Error bounds on the occupation of π₅ in 4-borylaniline

4-Borylaniline, C₆H₈BN, is the planar ring C(NH₂)–CH–CH–C(BH₂)–CH–CH, numbered 1 to 6 in that order, with N7 on C1 and B8 on C4. The ring atoms lie on a circle in the yz plane, with z pointing from its centre to C1 and numbers increasing from +z towards +y, and outside bonds are radial (120° angles within substituents). Its bonds, and their symmetric copies, are C1–C2 = 1.42, C2–C3 = 1.39, C3–C4 = 1.42, C1–N7 = 1.37, C4–B8 = 1.53, N–H = 1.01, C–H = 1.09 and B–H = 1.19 Å. Ĥ is the Coulomb Hamiltonian of 8 π electrons (48 more are frozen) in 8 orbitals: π₁² π₂² π₃² π₄² of Hartree–Fock (RHF) in cc-pVDZ, and the 4 virtual π combinations closest to the STO-3G space. Its rounded integrals define a finite-basis problem, not the continuum one. Energies are in mEh, with totals counted from E(RHF) = −311.017 Eh. The Fock levels are π₁ −538 (36% on N7), π₂ −445 (36% on N7), π₃ −341 (27% each on C2 and C6), π₄ −290 (29% on C4), π₅ 173 (45% on B8), π₆ 246 (27% each on C3 and C5), π₇ 329 (38% on B8) and π₈ 485 (24% on C4). Percentages are uncertified weights of orbitals on atoms and, below, of vectors in excitations i → a of the RHF determinant (only the largest are listed).

ψ is the lowest of 924 ¹A₁ states (in C₂v), and A is the occupation of π₅, the number of electrons in that orbital. Operators are projected on these states. Atomic orbitals are the valence STO-3G functions, projected on the active orbitals and Löwdin-orthogonalized. Enclose ⟨A⟩ in ψ from the means E, a and standard deviations σ, Δ of Ĥ, A in trial states φ: configuration interaction truncated by excitation rank. A sharp floor under the second level may be used. Bounds are rounded outwards. Widths are taken from the printed bounds; other table entries, intermediate steps and diagnostics use unrounded values.

As an exception, ratios quoted in the text come from the printed numbers. Bounds on sin θ are rounded up, and the worst-case cos θ down.

The one-electron matrix of A has the rounded eigenvalues 0 (×7), 1. Filling the unrounded ones from either end with 4 pairs gives A₋ = 0 ≤ A ≤ A₊ = 2. The determinant is an eigenstate of A, with Δ = 0, and its σ² = 223² is 12% π₃² → π₆², 7.5% π₃ π₄ → π₅ π₆ and 6.2% π₂ π₃ → π₆ π₈. The second ¹A₁ level (82% π₄ → π₅), rounded down, is β = 201. A verified Cholesky factorization of Ĥ − β plus a rank-one term proves that only ψ lies below it (this step needs the whole matrix, and is not timed below).

Write ψ = φ cos θ + χ sin θ, with χ ⊥ φ. Any admixture of levels above β adds to the spread of φ's energy, so (Temple, Eckart) tan θ ≤ σ/(β − E), which for CISD is 70.22/(201 + 57.3): at worst, sin θ = 0.263 and cos θ = 0.9647. If B ⪰ 0 has mean b in φ, Cauchy–Schwarz gives ⟨B⟩ ≥ ⟨ψ|B|φ⟩²/b ≥ (b cos θ − Δ sin θ)²/b for a positive bracket (Weinhold). Here a = 0.035 and Δ = 0.2182. For B = A the bracket is 0.035×0.9647 − 0.2182×0.263 = −0.024, which adds nothing to A₋. For B = 2 − A the bracket is 1.965×0.9647 − 0.2182×0.263 = 1.838, so ⟨A⟩ ≤ 2 − 1.838²/1.965 ≈ 0.3.

The same steps for each trial state, with the milliseconds taken to find it, give:
φ | dimension | ms | E | σ | a | Δ | sin θ ≤ | lower | upper
RHF | 1 | <0.1 | 0.0 | 223 | 0.000 | 0 | 0.743 | A₋ | 1.11
CISD | 87 | 0.8 | −57.3 | 70.2 | 0.035 | 0.218 | 0.263 | A₋ | 0.28
CISDT | 299 | 6 | −58.4 | 61.2 | 0.038 | 0.226 | 0.230 | A₋ | 0.25
CISDTQ | 625 | 36 | −60.8 | 9.05 | 0.043 | 0.241 | 0.0346 | 0.027 | 0.062
CISDTQ5 | 837 | 87 | −60.9 | 7.29 | 0.043 | 0.241 | 0.0279 | 0.030 | 0.058
CISDTQ56 | 913 | 110 | −60.9 | 0.234 | 0.04314 | 0.241 | 0.000894 | 0.04270 | 0.04358

The width at CISDTQ56 is 2.0% of 0.0431, the distance from RHF's 0 to the uncertified true 0.0431.

Diagonalization (uncertified) gives E₀ = −60.87 and ⟨A⟩ = 0.043140, and locates the slack. For some of the trial states, the table compares the bound on sin θ that an exact E₀ would allow with the true value, and then shows what the error χ is made of and how much it changes ⟨A⟩:
φ | E − E₀ | Eckart's √((E − E₀)/(β − E₀)) | true sin θ | χ | cosine of χ and (A − a)φ | linear term, sin 2θ ⟨χ, Aφ⟩ | ⟨A⟩ − a
CISD | 3.5 | 0.12 | 0.056 | 52% quadruples | 0.22 | 0.0054 | 0.0081
CISDT | 2.4 | 0.097 | 0.042 | 90% quadruples | 0.19 | 0.0036 | 0.0052
CISDTQ | 0.034 | 0.012 | 0.0039 | 54% 6-fold excitations | 0.052 | 9.8×10⁻⁵ | 0.00012
CISDTQ5 | 0.021 | 0.0089 | 0.0029 | 98% 6-fold excitations | 0.041 | 5.7×10⁻⁵ | 6.7×10⁻⁵
CISDTQ56 | 1.5×10⁻⁵ | 0.00024 | 6.5×10⁻⁵ | 89% 7-fold excitations | 0.00031 | 9.7×10⁻⁹ | 1.6×10⁻⁸

At CISDT, the bound on sin θ is 5.5 times the truth: it allows for an error only 262 above E₀, while the root-mean-square excitation is 1440. For CISDT, (A − a)φ is 94% doubles and χ mainly quadruples, and taking the two as parallel overstates the linear term 5.3-fold.

With CISDTQ56's sin θ ≤ 0.000894, other observables are bounded too:
observable | range | RHF | a | Δ | lower | upper
π population of C1, the number of electrons in its atomic orbital | [0, 2] | 0.8481 | 0.8913 | 0.630 | 0.8901 | 0.8925
C1–N7 spin correlation, the scalar product of the π spins on the two atoms | [−0.75, 0.25] | −0.0713 | −0.07063 | 0.220 | −0.07102 | −0.07023